Heat-bath dynamics of the paths of a 3-state Markov chain

A doubly infinite sequence of the letters a, b, c is a stationary Markov chain, whose transition matrix is [[1,1,1], [1,0,2], [0,3,0]]/3. At rate 1 each site is redrawn given all the others. Bound the generator's gap Δ in equilibrium.

All bounds are rounded outwards (lower ones down, upper ones up). The percentage width comes from the printed bounds, as does the factor after “at least”, which is rounded down.

Minus the generator is H = Σhᵢ, with projectors hᵢ = 1 − (conditional average over site i). In each context, with a dot for that site, the odds of a:b:c are
1:1:0 in a·a
1:0:3 in a·b
1:2:0 in a·c
1:0:6 in b·b
Elsewhere its value is forced.
The moves connect all fillings of 3 or more sites, so only constants are invariant.

H² is H plus anticommutators, and only nearby ones can be negative. They obey {hᵢ,hⱼ} ≥ −c(hᵢ + hⱼ), with c the largest canonical correlation below 1 between the two sites, given the rest. The leading cases, one for each nonzero value:
context | joint weights | c²
a··a | [[1,1,0], [1,0,0], [0,3,0]] | 5/8
a··b | [[1,0,3], [1,0,6], [0,0,0]] | 3²/(4·7·2·9) = 1/56
a··c | [[1,2,0], [1,0,0], [0,6,0]] | 7/12
b··a | [[1,1,0], [0,0,0], [0,6,0]] | 6²/(2·6·1·7) = 3/7
b··c | [[1,2,0], [0,0,0], [0,12,0]] | 12²/(3·12·1·14) = 2/7
So c ≤ 0.791: H² ≥ (1 − 2c)H has coefficient −0.582 and fails.

The transfer matrix on a, b, c is [[1,1,1], [1,0,2], [0,3,0]]/3. From (x − 1)(9x² + 6x − 1) = 0 its top eigenvalue is 1, with left vector (3, 6, 5) and right (1, 1, 1). So P(aa) = 1/14, P(ab) = 1/14, P(ac) = 1/14, P(ba) = 1/7, P(bc) = 2/7, P(cb) = 5/14.

Upper bounds. A test function Σₓe^(ikx)uₓ gives Δ ≤ f/S, its Dirichlet form over its variance, per site. Below, [w] is 1 where the string w occurs and 0 elsewhere. For u = [b] − [c] at k = π, f sums probability × rate × |change|² over one direction of each move that contributes: a(b→a)a 1/42 × 1/2 × 1; a(b→a)c 1/21 × 1/3 × 1; a(c→a) 1/14 × 1/4 × 1; b(c→a) 2/7 × 1/7 × 1. S is the Fourier sum of the covariances at all distances. The best few distinct bounds from each length of string, with k the best multiple of π/2 or π/3 for each u:
u | mean | covariance at distance 0, 1, … | k | S | f | Δ ≤
[b] | 3/7 | 12/49, −9/49, 22/147 | π | 15/7 | 1/36 | 7/540
[c] | 5/14 | 45/196, −25/196, 65/588 | π | 45/28 | 23/392 | 23/630
[a] − [b] | −3/14 | 117/196, −37/196, 113/588 | π | 81/28 | 599/3528 | 0.0587
[b] − [c] | 1/14 | 153/196, −127/196, 305/588 | π | 207/28 | 305/3528 | 0.0117
[bc] | 2/7 | 10/49, −4/49, 16/147 | π | 10/7 | 25/441 | 5/126
[cb] | 5/14 | 45/196, −25/196, 65/588 | π | 45/28 | 23/392 | 23/630
[bcb] | 2/7 | 10/49, −4/49, 16/147 | π | 10/7 | 25/441 | 5/126
[cbc] | 5/21 | 80/441, −25/441, 5/49 | π | 10/9 | 209/1764 | 0.107
Optimizing u on 2, 3, 4, 5, 6 sites (3, 6, 12, 24, 48 parameters, 0.06 s) gives Δ ≤ 0.00844, 0.00655, 0.00632, 0.00628, 0.00626 at k = π.

Lower bounds. Let εₘ be the least nonzero level of m consecutive terms with the worst fixed boundary. Terms more than 1 apart commute, so their products are ≥ 0, and ‖h‖ ≤ 1. Squaring the block and adding its translates, as Knabe did, then gives Δ ≥ (mεₘ − 1)/(m − 1), which no length below makes positive. A semidefinite program also finds a γ for which H² − γH splits into positive m-term pieces and positive distant products, so Δ ≥ γ.
m | largest matrix | εₘ ≥ | that boundary | unknowns in the program | γ | seconds
2 | 4 | 0.2094 | a…a | 4 | fails (≈ −0.29) | 0.02
3 | 8 | 0.0556 | b…c | 26 | fails (≈ −0.052) | 0.03
4 | 16 | 0.0436 | a…a | 126 | fails (≈ −0.0082) | 0.05
5 | 32 | 0.0303 | a…a | 550 | 0.00255 | 0.2
6 | 64 | 0.0233 | a…a | 2294 | 0.00541 | 3
7 | 128 | 0.0190 | a…a | – | not run | 0.06
8 | 256 | 0.0164 | a…a | – | not run | 0.2

So 0.00541 ≤ Δ ≤ 0.00626, a width of 14% of the upper bound. The level ε₈ exceeds Δ by a factor of at least 2.6.